Ground-state bootstrap of an anharmonic well in a magnetic field

A spinless particle of unit mass and charge moves in ℝ², with ħ = 1, in a uniform field B = 3 across the plane. H = ½(p − A)² + V, with A = ½B(−y, x) and
  V = −(x² + y²) + (x² + y²)² + 0.1(x² + y²)³ + 2(x³ − 3xy²).
Bound the ground energy E₀ on both sides.

Bounds, including those on V and trial energies, are rounded outwards (lower ones down, upper ones up). Widths, growth factors and percentages come from the printed numbers, and keep two significant digits.

Expanded,
  H = 0.5p_x² + 0.5p_y² − 1.5xp_y + 1.5yp_x + 0.1x⁶ + 0.3x⁴y² + 0.3x²y⁴ + 0.1y⁶ + x⁴ + 2x²y² + y⁴ + 2x³ − 6xy² + 0.125x² + 0.125y².
Means are averaged over the symmetry y → −y with complex conjugation. The equations of motion are
  i[H, x] = p_x + 1.5y
  i[H, y] = p_y − 1.5x
  i[H, p_x] = 1.5p_y − 0.6x⁵ − 1.2x³y² − 0.6xy⁴ − 4x³ − 4xy² − 6x² + 6y² − 0.25x
  i[H, p_y] = −1.5p_x − 0.6x⁴y − 1.2x²y³ − 0.6y⁵ − 4x²y − 4y³ + 12xy − 0.25y
and stationarity gives
  O = y: ⟨p_y⟩ − 1.5⟨x⟩ = 0
  O = p_x: 1.5⟨p_y⟩ − 0.6⟨x⁵⟩ − 1.2⟨x³y²⟩ − 0.6⟨xy⁴⟩ − 4⟨x³⟩ − 4⟨xy²⟩ − 6⟨x²⟩ + 6⟨y²⟩ − 0.25⟨x⟩ = 0
  O = xy: ⟨xp_y⟩ + ⟨yp_x⟩ − 1.5⟨x²⟩ + 1.5⟨y²⟩ = 0
  O = xp_x: ⟨p_x²⟩ + 1.5⟨xp_y⟩ + 1.5⟨yp_x⟩ − 0.6⟨x⁶⟩ − 1.2⟨x⁴y²⟩ − 0.6⟨x²y⁴⟩ − 4⟨x⁴⟩ − 4⟨x²y²⟩ − 6⟨x³⟩ + 6⟨xy²⟩ − 0.25⟨x²⟩ = 0
  O = yp_y: ⟨p_y²⟩ − 1.5⟨xp_y⟩ − 1.5⟨yp_x⟩ − 0.6⟨x⁴y²⟩ − 1.2⟨x²y⁴⟩ − 0.6⟨y⁶⟩ − 4⟨x²y²⟩ − 4⟨y⁴⟩ + 12⟨xy²⟩ − 0.25⟨y²⟩ = 0
No operator lowers the ground energy, so ⟨O†[H, O]⟩ ≥ 0:
  O = x − iy: −⟨xp_y⟩ + ⟨yp_x⟩ + 1.5⟨x²⟩ + 1.5⟨y²⟩ + 1 ≥ 0
  O = p_x + ip_y: −1.5⟨p_x²⟩ − 1.5⟨p_y²⟩ + 0.6⟨x⁵p_y⟩ − 0.6⟨x⁴yp_x⟩ + 1.2⟨x³y²p_y⟩ − 1.2⟨x²y³p_x⟩ + 0.6⟨xy⁴p_y⟩ − 0.6⟨y⁵p_x⟩ + 4⟨x³p_y⟩ − 4⟨x²yp_x⟩ + 4⟨xy²p_y⟩ − 4⟨y³p_x⟩ + 6⟨x²p_y⟩ + 12⟨xyp_x⟩ − 6⟨y²p_y⟩ + 0.25⟨xp_y⟩ − 0.25⟨yp_x⟩ + 1.8⟨x⁴⟩ + 3.6⟨x²y²⟩ + 1.8⟨y⁴⟩ + 8⟨x²⟩ + 8⟨y²⟩ + 0.25 ≥ 0
  O = p_x − ip_y: 1.5⟨p_x²⟩ + 1.5⟨p_y²⟩ − 0.6⟨x⁵p_y⟩ + 0.6⟨x⁴yp_x⟩ − 1.2⟨x³y²p_y⟩ + 1.2⟨x²y³p_x⟩ − 0.6⟨xy⁴p_y⟩ + 0.6⟨y⁵p_x⟩ − 4⟨x³p_y⟩ + 4⟨x²yp_x⟩ − 4⟨xy²p_y⟩ + 4⟨y³p_x⟩ − 6⟨x²p_y⟩ − 12⟨xyp_x⟩ + 6⟨y²p_y⟩ − 0.25⟨xp_y⟩ + 0.25⟨yp_x⟩ + 1.8⟨x⁴⟩ + 3.6⟨x²y²⟩ + 1.8⟨y⁴⟩ + 8⟨x²⟩ + 8⟨y²⟩ + 0.25 ≥ 0
  O = p_x − ix: −⟨p_x²⟩ + 1.5⟨xp_y⟩ − 1.5⟨yp_x⟩ − 0.6⟨x⁶⟩ − 1.2⟨x⁴y²⟩ − 0.6⟨x²y⁴⟩ − 2.5⟨x⁴⟩ − 2.2⟨x²y²⟩ + 0.3⟨y⁴⟩ − 6⟨x³⟩ + 6⟨xy²⟩ + 5.75⟨x²⟩ + 2⟨y²⟩ + 6⟨x⟩ + 0.625 ≥ 0
  O = p_y − iy: −⟨p_y²⟩ + 1.5⟨xp_y⟩ − 1.5⟨yp_x⟩ − 0.6⟨x⁴y²⟩ − 1.2⟨x²y⁴⟩ − 0.6⟨y⁶⟩ + 0.3⟨x⁴⟩ − 2.2⟨x²y²⟩ − 2.5⟨y⁴⟩ + 12⟨xy²⟩ + 2⟨x²⟩ + 5.75⟨y²⟩ − 6⟨x⟩ + 0.625 ≥ 0
Products of x and p are Weyl-ordered.

The lowest Landau level and V ≥ −2.858, which a sum of squares proves, give E₀ ≥ −1.358.

By themselves, squares O†O with O above weight 3 add nothing, since their leading terms can't cancel. They count in the rows that impose both ⟨O†O⟩ ≥ 0 and ⟨O†[H, O]⟩ ≥ 0. The weights are 1 for x and y and 3 for each momentum. The table has the least and greatest ⟨H⟩ that the constraints allow, for all O up to a weight, from exactly checked semidefinite duals. The width between them is relative to E₀ − min V ≈ 4.03.

constraints | free moments | lower | upper | width | seconds
squares only | 27 | −0.25 | none | — | 0.02
both, weight 3 | 27 | −0.25 | 1.96 | 0.55 | 0.09
both, weight 4 | 48 | 1.03 | 1.49 | 0.11 | 0.2
both, weight 5 | 76 | 1.145 | 1.34 | 0.048 | 0.9
both, weight 6 | 106 | 1.17029 | 1.29 | 0.030 | 4
both, weight 7 | 148 | 1.1707624 | 1.1783 | 0.0019 | 18
both, weight 8 | 202 | 1.17076534 | 1.170785 | 4.9×10⁻⁶ | 73

A trial state with 46 oscillator states a mode gives E₀ ≤ 1.17076539. With constraints left out at weight 6, each bound's distance from the opposite end of the best interval, [1.17076534, 1.17076539], grows by the factor in brackets:

restriction | lower | upper
momenta appear in no product | 0.90 (×570) | 1.66 (×4.1)
no product of two momenta | 1.1638 (×15) | 1.32 (×1.3)
no O above weight 3 mixes variables | 1.110 (×130) | 1.43 (×2.2)
⟨O†[H, O]⟩ ≥ 0 only to weight 5, stationarity kept | 1.1695 (×2.7) | 1.31 (×1.2)
⟨O†O⟩ only to weight 5 | 1.159 (×25) | 1.32 (×1.3)

With ⟨H⟩ at most the trial state's energy, the constraints bound other means, beside uncertified values.

mean of | certified at weight 6 | an optimum with squares only
L = xp_y − yp_x | [0.702, 0.728] | 2.17
x² + y² | [0.930, 0.944] | 1.83
x | [−0.025, 0.026] | 0 within 10⁻⁴
x² − y² | [−0.025, 0.025] | 0 within 10⁻⁴
(x² + y²)² | [1.517, 1.548] | 3.52

The trial states (x + iy)ᵐ exp(−(x² + y²)/4v) have energies
  m = 0: 0.25/v + 0.25v + 8v² + 4.8v³ ≤ 1.627 at v = 0.23
  m = 1: 0.5/v − 1.5 + 0.5v + 24v² + 19.2v³ ≤ 2.214 at v = 0.2
At B = 0, weight 6 and a trial state put the ground energy in [0.57380, 0.57402], so the diamagnetic shift is in [0.596745, 0.596966]. Keeping the zero-field state adds B²⟨x² + y²⟩/8 ≈ 1.061, which is 78% above the shift's upper bound. In other fields, at weight 6:

B | E₀ | ⟨xp_y − yp_x⟩
1.5 | [0.73, 0.89] | [0.24, 0.46]
4.5 | [1.707, 1.802] | [1.2, 2.4]
6 | [2.20, 2.40] | [2.1, 3.6]